Bound states of a waveguide dead end with one lead

· A · B →
C D E F ·
G · · · ·

The lettered columns are 2, 2, 1 and 1 wide, and the rows, from the top, 2, 1 and 1 high. The arrow continues its row or column to infinity. With hard walls, bound the eigenvalues λₙ of −∇² below the continuum.

Bounds are rounded outwards (lower ones down, upper ones up).

The lead is 2 wide, so the continuum's edge is π²/4 = 2.467401. Cutting off the lead and separating these pieces, with Neumann conditions on all sides that aren't entirely wall, can only lower any level that lies below the edge:

piece | size | hard on | levels/π²
A | 2×2 | left, right, top | too high: (1/2)² + (1/4)² = 5/16
B | 1×2 | left, top | too high: (1/2)² + (1/4)² = 5/16
CG | 2×2 | left, bottom, top | too high: (1/4)² + (1/2)² = 5/16
DEF | 4×1 | right, bottom | too high: (1/8)² + (1/2)² = 17/64

No value is below 1/4, which already rules out such a level.

Cut each lead off. A hard wall at the cut raises the levels. A Robin wall with the coefficient κ = √(t − ε), where t is that lead's threshold, can only lower any level that lies below the energy ε. With ε at the edge, finite elements (Lehmann–Goerisch from below, Ritz from above) bracket the count:

lead kept, in widths | Robin levels ≥ | hard levels ≤ | count | time
0 | 3.390 | 3.391 | 0 | 0.3 s
1/2 | 3.009 | 3.391 | 0 | 0.3 s
3/2 | 2.611 | 3.046 | 0 | 0.3 s

So no level lies below the edge.